Choosing N-representability conditions beyond P, Q and G: two C–O σ bonds of the molecule C₄H₁₁NO (SMILES CCOCCN) with its C2–O–C4 angle at 80°

The molecule C₄H₁₁NO (SMILES CCOCCN, with its heavy atoms numbered from the left), with its C2–O–C4 angle set to 80°. Bond lengths in Å: C2–O, O–C4 1.41. We keep 4 electrons in 4 delocalized RHF/6-31G orbitals, named by their main parts, and freeze the other 46. Filled in the mean field: 1 = σ(O–C4) + σ(C2–O), 2 = σ(O–C4) − σ(C2–O). Empty: 3 = σ*(O–C4) − σ*(C2–O), 4 = σ*(O–C4) + σ*(C2–O).

H = Σ h_pq E_pq + ½ Σ (pq|rs)(E_pq E_rs − δ_qr E_ps), where E_pq = a_p†a_q + b_p†b_q, and a and b annihilate up and down electrons. Our bounds are for this finite model, defined by these rounded integrals, with h_pq = h_qp, (pq|rs) = (qp|rs) = (rs|pq) and all others zero. All energies are in millihartree.
h11 = −3097, h22 = −2478, h33 = −1662, h44 = −1565, h12 = 1, h13 = −394, h14 = 6, h23 = −4, h24 = −254
(11|11) = 769, (11|22) = 637, (11|33) = 634, (11|44) = 583, (22|22) = 646, (22|33) = 553, (22|44) = 568, (33|33) = 568, (33|44) = 535, (44|44) = 560
(12|12) = 108, (13|13) = 148, (14|14) = 55, (23|23) = 49, (24|24) = 145, (34|34) = 107
(11|13) = 147, (11|14) = −2, (11|23) = 1, (11|24) = 56, (22|12) = −1, (22|13) = 114, (22|14) = −2, (22|23) = 2, (22|24) = 113, (33|12) = 2, (33|13) = 101, (33|14) = −3, (33|23) = −1, (33|24) = 36, (33|34) = 3, (44|12) = −3, (44|13) = 48, (44|14) = 1, (44|23) = 2, (44|24) = 39, (44|34) = −3
(12|13) = −1, (12|14) = −29, (12|23) = −19, (12|34) = 89, (13|14) = −1, (13|23) = 2, (13|24) = 110, (13|34) = −2, (14|23) = 49, (14|24) = −2, (14|34) = −53, (23|24) = 1, (23|34) = −42, (24|34) = 1

How cheaply can we bound the energy E of the lowest singlet to within 0.04? The variational 2-RDM (two-electron reduced density matrix) lower bound, or bootstrap, is a semidefinite program. Its unknowns are the one- and two-body moments (expectation values), and it minimizes ⟨H⟩ under conditions that the true state meets. The moments that it finds, the minimizer, need not be those of any state. They can be taken real, and averaged over spin rotations. We start with the sum rules ⟨N⟩ = 4, ⟨E_pq N⟩ = 4⟨E_pq⟩ and ⟨S²⟩ = 0, and with ⟨O†O⟩ ≥ 0 for every O that removes two electrons (the P condition), adds two (Q) or moves one (G). At each step we try further conditions, going on to larger ones, up to a limit, if none gains much. We shortlist them by their results, and from that list keep the cheapest that meets the target, or else the cheapest that gains at least half as much as the best.

For orbital 1, say, α1 = a1†a1, β1 = b1†b1, α1′ = 1 − α1, n1 = E11, m1 = 2 − n1, S1 is its spin, and z1, s1 and d1 project on zero, single and double occupation. A configuration lists the number of electrons in each orbital. The upper bound comes from a trial state, here the lowest singlet eigenvector, at −7442.811. Its main configurations, with their weights rounded down, are 2200 98.0%, 1111 0.73%, 2002 0.70%, 0220 0.32%, 2020 0.10%, 0202 0.04%. Numbers are computed in floating point unless they are called proved. Proved bounds are rounded outwards. Unproved energies and gains can be off by 1 in their last digit, as we round them so that they add up. Working uses the printed numbers, an expectation value given without working uses the unrounded moments, and a 0 may be a small number rounded.

Step 1. P, Q and G give −7443.821, which leaves a gap of 1.010. We show a few of the moments, rounded, in units of 10⁻⁴. We mostly pick ones that differ a lot from the trial state's, or that a test below depends on.
moment | meaning | trial state | minimizer
m1m2 | holes in orbital 1 times holes in orbital 2 | 78 | 120
m1n3 | holes in orbital 1 times electrons in orbital 3 | 207 | 247
n3n4 | electrons in orbital 3 times electrons in orbital 4 | 78 | 116
S2·S4 | spin correlation of orbital 2 and orbital 4 | −31 | −23
E21² | a pair from orbital 1 to orbital 2 | 71 | 75
E31² | a pair from orbital 1 to orbital 3 | −1141 | −1209
E41E32 | electrons from orbital 1 to orbital 4 and from orbital 2 to orbital 3 | −210 | −259
Against the trial state, the minimizer changes the terms of H that move no electrons by +1.18. Among the others, it saves most on moving a pair from orbital 1 to orbital 3 (−1.02), then two electrons from orbitals 1 and 2 to orbitals 3 and 4 (−0.68), then a pair from orbital 2 to orbital 4 (−0.65).
With K = n3 + n4 electrons excited, ⟨K(K − 1)⟩/⟨K⟩ would be 1 for double excitations alone. It is 1.01 in the trial state and 1.24 in the minimizer, whose excitations come in larger bunches.

Erdahl's T2 condition is ⟨O†O + OO†⟩ ≥ 0 for any sum O of products of a creator followed by two annihilators. The three-body terms cancel. The negative eigenvalues of the whole T2 matrix, over spin orbitals, add up to −809 in those units, with most weight on products of the orbitals 2†13 (11%), 1†24 (10%), 4†13 (9%) and 3†24 (9%).

To find the numbered tests, we scan thousands of simple inequalities at the minimizer, and pick a few that it breaks, favouring short ones with a large estimated gain.

T1 is like T2, but for products of three annihilators.
(1) This tests the amplitude for moving a pair from orbital 1 to orbital 2 with the T1 operators u = a1b1a3 and v = a2b2a3, writing (u,v) for ⟨u†v + vu†⟩.
(u,u) = ⟨α1β1α3 + α1′β1′α3′⟩ = ⟨½ n3 + z1 − ½ m1n3⟩ = ½(162) + 44 − ½(247) = 1.5
(v,v) = ⟨α2β2α3 + α2′β2′α3′⟩ = ⟨½ n3 + z2 − ½ m2n3⟩ = ½(162) + 84 − ½(124) = 103
(u,v) = ⟨a2†b2†b1a1⟩ = ⟨½ E21²⟩ = ½(75) = 37.5
For O = 3u − v, (O,O) = 9(1.5) + 103 − 6(37.5) = −108.5, which is impossible. The trial state gives 20.

Three sets in braces give the orbitals for each of O's three factors. Doublet or quartet limits O to that spin. We can ask that a few orbitals have a positive reduced density matrix, with only the electron numbers and spins that the other orbitals can complete. Its higher moments are new unknowns, shared with any other condition on those orbitals.
A condition's cost is its number of Lagrange multipliers: one for an equation or inequality, and r(r + 1)/2 for each spin block with r rows, which makes 424 for P, Q and G. Its least eigenvalue is that of its matrix at the current minimizer, in the moments' units, with a row for each distinct product of operators. Its gain is the rise in the bound when we add it and solve again. A density matrix has a row for each allowed state. Higher moments are chosen to make the least eigenvalue as large as possible, even where kept conditions share them.
To search for good orbitals for a type of condition, we estimate the gains of many choices, solve with up to three of the most promising, and list the best. Other candidates may just take the orbitals of a numbered test. In all we solve with 12 conditions, and list 5.
condition | cost | least eigenvalue | gain
density matrix of {1,2} | 15 | 1.8 | 0.000
(1) for every choice of orbitals | 24 | – | 0.085
quartet T2 on {2,3,4}†{1,4}{3,4} | 45 | −11 | 0.375
T2 on {3,4}†{1}{3,4} | 46 | −7.6 | 0.324
doublet T2 on {1,2}†{4}{1,2,4} | 55 | −8.4 | 0.130
We keep quartet T2 on {2,3,4}†{1,4}{3,4}, and the gap falls to 0.635.

Step 2.
moment | meaning | trial state | minimizer
n4 | electrons in orbital 4 | 229 | 242
z1 | orbital 1 empty | 37 | 42
m1n4 | holes in orbital 1 times electrons in orbital 4 | 95 | 125
S1·S4 | spin correlation of orbital 1 and orbital 4 | 17 | 20
E41² | a pair from orbital 1 to orbital 4 | −414 | −592

The negative eigenvalues of T2 add up to −389, led by 2†14 (10%), 4†23 (8%), 1†23 (6%) and 2†13 (6%).

(2) W = 3 S1·S2 − 5 S1·S4 vanishes unless orbital 1 has an unpaired electron. If only orbital 2 has one too, W ≥ −9/4, and if only 4 has, W ≥ −5/4. If both have, W is −½ in the quartet and −3 or 4 in the doublets. So W ≥ −3 s1.
⟨3 s1 + 3 S1·S2 − 5 S1·S4⟩ = 3(69) + 3(−43) − 5(20) = −22, which is impossible. The trial state gives 3.1.

(3) The spin of orbital 4 can couple to orbital 1 only while that holds one electron, and S1·S4 is −¾ in a singlet and ¼ in a triplet. So S1·S4 ≤ ¼ s1.
⟨¼ s1 − S1·S4⟩ = ¼(69) − 20 = −2.75, which is impossible. The trial state gives 1.2. Mixing in 2.75/3.95 ≈ 70% of the trial state would repair it, so alone it can close at most that much of the gap.

T2′ extends T2 by letting each of its two squares add its own single annihilators, on any of the same orbitals, to O.
We solve with 13 conditions, and list 7.
condition | cost | least eigenvalue | gain
(3) alone | 1 | – | 0.093
(2) alone | 1 | – | 0.098
density matrix of {1,4} | 15 | −1.5 | 0.094
(2) for every choice of orbitals | 24 | – | 0.098
quartet T2 on {1,3,4}†{1,4}{2,4} | 45 | −5.4 | 0.286
T2 on {1,2}†{1}{3,4} | 46 | −3.8 | 0.257
T2′ on {1,4}†{4}{1,4} | 58 | −5.6 | 0.089
We keep quartet T2 on {1,3,4}†{1,4}{2,4}, and the gap falls to 0.349.

Step 3. The unit is now 10⁻⁵.
moment | meaning | trial state | minimizer
m2 | holes in orbital 2 | 2404 | 2498
n4 | electrons in orbital 4 | 2288 | 2389
m2n4 | holes in orbital 2 times electrons in orbital 4 | 3643 | 3852
E42² | a pair from orbital 2 to orbital 4 | −16784 | −17495
E21E41 | electrons from orbital 1 to orbital 2 and from orbital 1 to orbital 4 | −41 | 20

The negative eigenvalues of T1 add up to −294, led by 234 (18%), 123 (13%), 124 (13%) and 134 (11%). Those of T2 add up to −1534, led by 1†24 (8%), 2†14 (8%), 4†23 (8%) and 1†23 (5%).

(4) This tests the amplitude for moving two electrons from orbitals 2 and 3 to orbitals 1 and 4 with the T1 operators u = a1b2a3, v = a1a3b4, w = a2a4b4 and x = a1b1a4.
(u,u) = ⟨α1β2α3 + α1′β2′α3′⟩ = ⟨½ n3 + ¼ m1m2 − ¼ m1n3 − ¼ m2n3 − ⅓ S1·S2 + ⅓ S1·S3 − ⅓ S2·S3⟩ = 161
(v,v) = ⟨α1α3β4 + α1′α3′β4′⟩ = ⟨½ m1 − ¼ m1n3 − ¼ m1n4 + ¼ n3n4 + ⅓ S1·S3 − ⅓ S1·S4 − ⅓ S3·S4⟩ = 165
(w,w) = ⟨α2α4β4 + α2′α4′β4′⟩ = ⟨½ m2 + d4 − ½ m2n4⟩ = 150
(x,x) = ⟨α1β1α4 + α1′β1′α4′⟩ = ⟨½ n4 + z1 − ½ m1n4⟩ = 1081
(u,v) = ⟨b4†b2α1′ − b4†b2α3⟩ = ⟨⅓ E42m1 − ⅓ E42n3 − ⅙ E41E12 − ⅙ E32E43⟩ = −2
(u,w) = 0
(u,x) = ⟨a4†b1†b2a3⟩ = ⟨⅓ E12E43 + ⅙ E42E13⟩ = −419
(v,w) = ⟨a2†a4†a3a1⟩ = ⟨⅙ E21E43 − ⅙ E41E23⟩ = −155
(v,x) = ⟨−a3†b4†b1a4⟩ = ⟨−⅙ E31n4 − ⅓ E41E34⟩ = −33
(w,x) = ⟨−a2†b4†b1a1⟩ = ⟨−½ E21E41⟩ = −10
For O = 5u + 3v + 3w + 2x, (O,O) = 25(161) + 9(165) + 9(150) + 4(1081) + 30(−2) + 30(0) + 20(−419) + 18(−155) + 12(−33) + 12(−10) = −562, which is impossible. The trial state gives 178. So alone it can close at most 562/740 ≈ 76% of the gap.

Braces limit O to some orbitals.
We solve with 17 conditions, and list 9.
condition | cost | least eigenvalue | gain
(4) alone | 1 | – | 0.025
(4) with any coefficients | 10 | −12 | 0.025
density matrix of {1,2} | 15 | 15 | 0.000
T1 on {2,3,4} | 37 | −5.4 | 0.007
T2 on {1,2}†{1}{3,4} | 46 | −0.58 | 0.001
T2 on {1,2}†{2}{3,4} | 46 | −1.3 | 0.002
T2 on {1,3,4}†{3}{1,2} | 99 | −3.1 | 0.005
T1 on {1,3}{1,2,3}{1,3,4} | 115 | −24 | 0.168
doublet T2 on {3,4}†{1,2}{3,4} | 136 | −5.5 | 0.007
The last addition has cut the gain of T2 on {1,2}†{1}{3,4} from 0.257 to 0.001. We keep T1 on {1,3}{1,2,3}{1,3,4}, and the gap falls to 0.181.

Step 4.
moment | meaning | trial state | minimizer
m2 | holes in orbital 2 | 2404 | 2438
n3 | electrons in orbital 3 | 1605 | 1637
m1n3 | holes in orbital 1 times electrons in orbital 3 | 2068 | 2099
E12E32 | electrons from orbital 2 to orbital 1 and from orbital 2 to orbital 3 | 0 | 44
E31E42 | electrons from orbital 1 to orbital 3 and from orbital 2 to orbital 4 | −13690 | −13896
Against the trial state, the minimizer changes the terms of H that move no electrons by +0.470. Among the others, it saves most on moving two electrons from orbitals 1 and 2 to orbitals 3 and 4 (−0.285), then a pair from orbital 2 to orbital 4 (−0.157), then a pair from orbital 1 to orbital 3 (−0.145).

The negative eigenvalues of T2 add up to −619, led by 2†13 (18%), 3†24 (13%), 1†12 (7%) and 1†24 (6%).

(5) This tests the amplitude for moving two electrons from orbitals 1 and 3 to orbitals 2 and 4 with the T1 operators u = b1a3a4, v = a2b2a4, w = a1b2a3 and x = a1a3b4.
(u,u) = ⟨β1α3α4 + β1′α3′α4′⟩ = ⟨½ m1 − ¼ m1n3 − ¼ m1n4 + ¼ n3n4 − ⅓ S1·S3 − ⅓ S1·S4 + ⅓ S3·S4⟩ = 81
(v,v) = ⟨α2β2α4 + α2′β2′α4′⟩ = ⟨½ n4 + z2 − ½ m2n4⟩ = 144
(w,w) = ⟨α1β2α3 + α1′β2′α3′⟩ = ⟨½ n3 + ¼ m1m2 − ¼ m1n3 − ¼ m2n3 − ⅓ S1·S2 + ⅓ S1·S3 − ⅓ S2·S3⟩ = 178
(x,x) = ⟨α1α3β4 + α1′α3′β4′⟩ = ⟨½ m1 − ¼ m1n3 − ¼ m1n4 + ¼ n3n4 + ⅓ S1·S3 − ⅓ S1·S4 − ⅓ S3·S4⟩ = 176
(u,v) = ⟨−a3†b1†b2a2⟩ = ⟨−½ E12E32⟩ = −22
(u,w) = ⟨a4†b1†b2a1⟩ = ⟨−⅙ E42m1 + ⅓ E41E12⟩ = 4
(u,x) = ⟨−a1†b4†b1a4⟩ = ⟨⅔ S1·S4⟩ = 118
(v,w) = ⟨a2†a4†a3a1⟩ = ⟨⅙ E21E43 − ⅙ E41E23⟩ = −157
(v,x) = 0
(w,x) = ⟨b4†b2α1′ − b4†b2α3⟩ = ⟨⅓ E42m1 − ⅓ E42n3 − ⅙ E41E12 − ⅙ E32E43⟩ = 1
For O = 6u + 5v + 4w − 4x, (O,O) = 36(81) + 25(144) + 16(178) + 16(176) + 60(−22) + 48(4) − 48(118) + 40(−157) − 40(0) − 32(1) = −924, which is impossible. The trial state gives 383. So alone it can close at most 924/1307 ≈ 71% of the gap.

We solve with 8 conditions, and list 5.
condition | cost | least eigenvalue | gain
(5) alone | 1 | – | 0.010
(4) with any coefficients | 10 | 2.2 | 0.000
(5) for every choice of orbitals | 24 | – | 0.010
density matrix of {2,3,4} | 78 | −1.4 | 0.049
quartet T2 on {1,2,3}†{1,2,4}{2,3,4} | 171 | −24 | 0.053
We keep the density matrix of {2,3,4}, and the gap falls to 0.132.

Step 5.
moment | meaning | trial state | minimizer
m1 | holes in orbital 1 | 1488 | 1506
n3 | electrons in orbital 3 | 1605 | 1626
m2n4 | holes in orbital 2 times electrons in orbital 4 | 3643 | 3670
E12E32 | electrons from orbital 2 to orbital 1 and from orbital 2 to orbital 3 | 0 | 35
E31E42 | electrons from orbital 1 to orbital 3 and from orbital 2 to orbital 4 | −13690 | −13850

The negative eigenvalues of T1 add up to −110, led by 224 (20%), 134 (18%), 133 (15%) and 124 (11%). Those of T2 add up to −532, led by 2†13 (17%), 3†24 (12%), 1†24 (8%) and 3†23 (7%).

(6) This tests the amplitude for moving two electrons from orbitals 1 and 3 to orbitals 2 and 4 with the T1 operators u = b1a3a4, v = a2b2a4, w = a1b2a3 and x = a2a4b4.
(u,u) = ⟨β1α3α4 + β1′α3′α4′⟩ = ⟨½ m1 − ¼ m1n3 − ¼ m1n4 + ¼ n3n4 − ⅓ S1·S3 − ⅓ S1·S4 + ⅓ S3·S4⟩ = 80
(v,v) = ⟨α2β2α4 + α2′β2′α4′⟩ = ⟨½ n4 + z2 − ½ m2n4⟩ = 141
(w,w) = ⟨α1β2α3 + α1′β2′α3′⟩ = ⟨½ n3 + ¼ m1m2 − ¼ m1n3 − ¼ m2n3 − ⅓ S1·S2 + ⅓ S1·S3 − ⅓ S2·S3⟩ = 178
(x,x) = ⟨α2α4β4 + α2′α4′β4′⟩ = ⟨½ m2 + d4 − ½ m2n4⟩ = 141
(u,v) = ⟨−a3†b1†b2a2⟩ = ⟨−½ E12E32⟩ = −17
(u,w) = ⟨a4†b1†b2a1⟩ = ⟨−⅙ E42m1 + ⅓ E41E12⟩ = 3
(u,x) = ⟨a2†b4†b1a3⟩ = ⟨⅙ E21E43 + ⅓ E41E23⟩ = −105
(v,w) = ⟨a2†a4†a3a1⟩ = ⟨⅙ E21E43 − ⅙ E41E23⟩ = −156
(v,x) = ⟨b4†b2α2′ − b4†b2α4⟩ = ⟨−½ E42n4 + ½ E42m2⟩ = 0
(w,x) = 0
For O = 7u + 6v + 5w + 5x, (O,O) = 49(80) + 36(141) + 25(178) + 25(141) + 84(−17) + 70(3) + 70(−105) + 60(−156) + 60(0) + 50(0) = −957, which is impossible. The trial state gives 692. So alone it can close at most 957/1649 ≈ 58% of the gap.

We solve with 19 conditions, and list 12. From a long list like this one we also drop some at random, but never the best of all.
condition | cost | least eigenvalue | gain
(6) alone | 1 | – | 0.009
density matrix of {1,2,3} | 78 | −2.5 | 0.026
T2′ on {1,2} | 81 | 75 | 0.000
T2 on {1,2}†{1}{2,3,4} | 99 | −1.1 | 0.001
T1 on {1,2}{3,4}{2,3,4} | 115 | −14 | 0.012
quartet T2 on {1,2,4}†{1,2,3}{2,3,4} | 171 | −14 | 0.036
quartet T2 on {1,2,4}†{1,3,4}{2,3,4} | 171 | −14 | 0.036
all of T1 | 220 | −24 | 0.041
density matrices of {1,2,3}, {1,2,4} and {1,3,4} | 234 | −2.5 | 0.037
T2′ on {1,2,3}†{1,2}{2,3} | 423 | −9.0 | 0.014
doublet T2 on {1,2,3,4}†{1,4}{1,2,3} | 990 | −11 | 0.029
all of T2 | 2380 | −33 | 0.130
We keep all of T2, and the gap falls to 0.002.

These five additions cost 2663, and meet the target. Leaving out each addition in turn would lose 0.000, 0.000, 0.000, 0.000 and 0.130. So T1 on {1,3}{1,2,3}{1,3,4}, the costliest that the target can spare, could now be dropped, which would save 115 and leave a gap of 0.002. For comparison, P, Q and G would leave 0.106 with all of T1 at a cost of 220, or 0.002 with all of T2′ at a cost of 2928.

For the conditions that we kept, the Lagrange multipliers write H as a constant plus terms with nonnegative expectation values (a sum-of-squares certificate, too long to print). Rounding them and the trial state, checking in exact arithmetic and rounding the result outwards proves −7442.813 ≤ E ≤ −7442.810.
Evaluating the certificate in the trial state shows where the remaining gap is, rounded so as to add up: 0.001 in G and 0.001 in all of T2. The other conditions have under 0.001 each.